Lowest level of a quantum-well structure with 200 meV barriers

In this cross-section the outer rectangles reach to infinity. The inner columns are 8, 4 and 5 nm wide, and the inner rows, from the top, 4, 6 and 8 nm high.

  1    2   [3]   4    5
  6   [7]  [8]  [9]  10
[11] [12]  13  [14]  15
 16  [17]  18  [19]  20
 21   22   23   24   25

Brackets mark the well material, with V = 0 and effective mass m = 0.1. Elsewhere V = 200 meV and m = 0.1. Bound the lowest level E of −∇·c∇ + V in the plane, where c = (38.1/m) meV·nm², and its binding energy below the continuum of the quantum wells. Then bound the probabilities of some well-occupied rectangles.

Bounds, including those on the binding energy and probabilities, are rounded outwards (lower ones down, upper ones up). Gaps, binding energies and the probabilities' ranges come from the printed bounds.

In meV and nm, c = 381.0 throughout. Motion along any one column or row costs at least that line's one-dimensional lowest level ε.

line | well widths | ε ≥
column 1, 6, 11, 16, 21 | 6 nm | 47.6
column 2, 7, 12, 17, 22 | 18 nm | 8.7
column 3, 8, 13, 18, 23 | unbounded | 0
column 4, 9, 14, 19, 24 | 18 nm | 8.7
column 5, 10, 15, 20, 25 | no well | 200
row 1, 2, 3, 4, 5 | 4 nm | 77.2
row 6, 7, 8, 9, 10 | 17 nm | 9.6
row 11, 12, 13, 14, 15 | unbounded and 5 nm | 0
row 16, 17, 18, 19, 20 | 8 nm and 5 nm | 31.9
row 21, 22, 23, 24, 25 | no well | 200

The outermost lines put the continuum's edge between 47.646 and 47.647. With ε as the potential along the other axis, and c throughout, the adiabatic bound is E ≥ 13.7 by columns and 16.9 by rows. Hard walls around an 8×18 nm rectangle give E ≤ 381.0×97π²/5184 ≤ 70.4, too high to show binding.

Hersch's method gives each shared border its own number p, and adds p∫ψ² over that border to the energy on one side and −p∫ψ² on the other, which changes nothing in total. Each rectangle then separates into intervals with these Robin coefficients at their ends (c∂ψ/∂n + pψ = 0), and E is at least the lowest rectangle's level. The table gives each interval's two coefficients and its ground state, with rounded constants and coordinates measured within the rectangle, and adds up the exact levels, each rounded down.

rectangle | x ends: ground state | y ends: ground state | level ≥
1 | (open, −120): exp(0.315x) | (−220, open): exp(−0.577y) | 200 − 37.8 − 127.1 = 35.1
2 | (120, −80): sinh(0.207x + 0.79) | (−240, open): exp(−0.630y) | 200 − 16.3 − 151.2 = 32.5
3 | (80, 210): cos(0.372x − 0.51) | (−90, open): exp(−0.236y) | 52.8 − 21.3 = 31.5
4 | (−210, 165): cosh(0.552(5−x) + 1.1) | (−140, open): exp(−0.367y) | 200 − 116.0 − 51.5 = 32.5
5 | (−165, open): exp(−0.433x) | (−190, open): exp(−0.499y) | 200 − 71.5 − 94.8 = 33.7
6 | (open, −135): exp(0.354x) | (−215, 220): sinh(0.564(4−y) + 2.2) | 200 − 47.9 − 121.3 = 30.8
7 | (135, 60): sin(0.210x + 0.53) | (−40, 240): sin(0.194(4−y) + 0.30) | 16.7 + 14.3 = 31.0
8 | (−60, 75): sinh(0.142(4−x) + 0.91) | (100, 90): cos(0.326y − 0.68) | −7.7 + 40.5 = 32.8
9 | (−75, 270): sinh(0.143(5−x) + 0.20) | (60, 140): cos(0.325y − 0.45) | −7.8 + 40.1 = 32.3
10 | (−270, open): exp(−0.709x) | (−5, 190): sin(0.260(4−y) + 0.48) | 200 − 191.4 + 25.7 = 34.3
11 | (open, −65): exp(0.171x) | (180, 215): sin(0.333(6−y) + 0.53) | −11.1 + 42.1 = 31.0
12 | (65, 220): sin(0.229(8−x) + 0.38) | (35, 40): cos(0.173y − 0.49) | 20.0 + 11.3 = 31.3
13 | (−220, −75): cosh(0.597(4−x) − 0.34) | (−15, −100): cosh(0.286y − 0.14) | 200 − 135.9 − 31.2 = 32.9
14 | (75, 260): sin(0.331(5−x) + 0.45) | (50, −60): cosh(0.162y + 1.1) | 41.7 − 10.1 = 31.6
15 | (−260, open): exp(−0.682x) | (75, 5): cos(0.161y − 0.89) | 200 − 177.5 + 9.8 = 32.3
16 | (open, −175): exp(0.459x) | (75, −180): cosh(0.473y + 0.44) | 200 − 80.4 − 85.2 = 34.4
17 | (175, 260): sin(0.277(8−x) + 0.39) | (270, −35): sin(0.0669y + 0.094) | 29.1 + 1.7 = 30.8
18 | (−260, −50): cosh(0.690(4−x) − 0.19) | (200, 15): sin(0.181y + 0.33) | 200 − 181.7 + 12.5 = 30.8
19 | (50, 240): sin(0.305(5−x) + 0.45) | (215, −50): sinh(0.0971y + 0.17) | 35.4 − 3.6 = 31.8
20 | (−240, open): exp(−0.630x) | (210, −75): sinh(0.187y + 0.35) | 200 − 151.2 − 13.4 = 35.4
21 | (open, −240): exp(0.630x) | (open, −75): exp(0.197y) | 200 − 151.2 − 14.8 = 34.0
22 | (240, 150): sin(0.268x + 0.40) | (open, −270): exp(0.709y) | 200 + 27.3 − 191.4 = 35.9
23 | (−150, 130): cosh(0.396(4−x) + 1.3) | (open, −200): exp(0.525y) | 200 − 59.8 − 105.0 = 35.2
24 | (−130, 140): sinh(0.340(5−x) + 1.6) | (open, −215): exp(0.564y) | 200 − 44.2 − 121.4 = 34.4
25 | (−140, open): exp(−0.367x) | (open, −210): exp(0.551y) | 200 − 51.5 − 115.8 = 32.7

Hence E ≥ 30.8, set by rectangles 6, 17 and 18. Subdividing tightens this. Each row below uses the optimal p on its grid for the lower bound, and Rayleigh–Ritz with piecewise biquadratic functions for the upper one. Those end in exponential tails.

parts per inner side | per open side | numbers p | lower | upper | gap/binding | time
1 | 1 | 40 | 31.29 | 34.18 | 19% | 6 ms
2 | 2 | 180 | 32.13 | 32.76 | 4.2% | 20 ms
4 | 4 | 760 | 32.46 | 32.63 | 1.1% | 50 ms
8 | 8 | 3120 | 32.571 | 32.615 | 0.29% | 0.3 s
16 | 17 | 13284 | 32.602 | 32.614 | 0.080% | 1.7 s

It binds by 15.032 to 15.045 meV (the table divides by the first), where the adiabatic bound allows 30.8 and the certificate 16.9.

Add a potential ±v where the ground state has probability P. As a trial state it gives E(±v) ≤ E ± vP, so with E ≤ 32.614, Hersch's lower bounds on E(+v) and E(−v) confine P.

place | v | E(+v) ≥ | E(−v) ≥ | proved range of P | best trial state
12 | 2 | 33.488 | 31.633 | 43.7% to 49.1% | 46.4%
17 | 2 | 32.993 | 32.115 | 18.9% to 25.0% | 21.9%
11 | 2 | 32.816 | 32.306 | 10.1% to 15.4% | 12.7%
7 | 5 | 33.123 | 31.948 | 10.1% to 13.4% | 11.7%
the barrier | 5 | 32.789 | 32.347 | 3.5% to 5.4% | 4.4%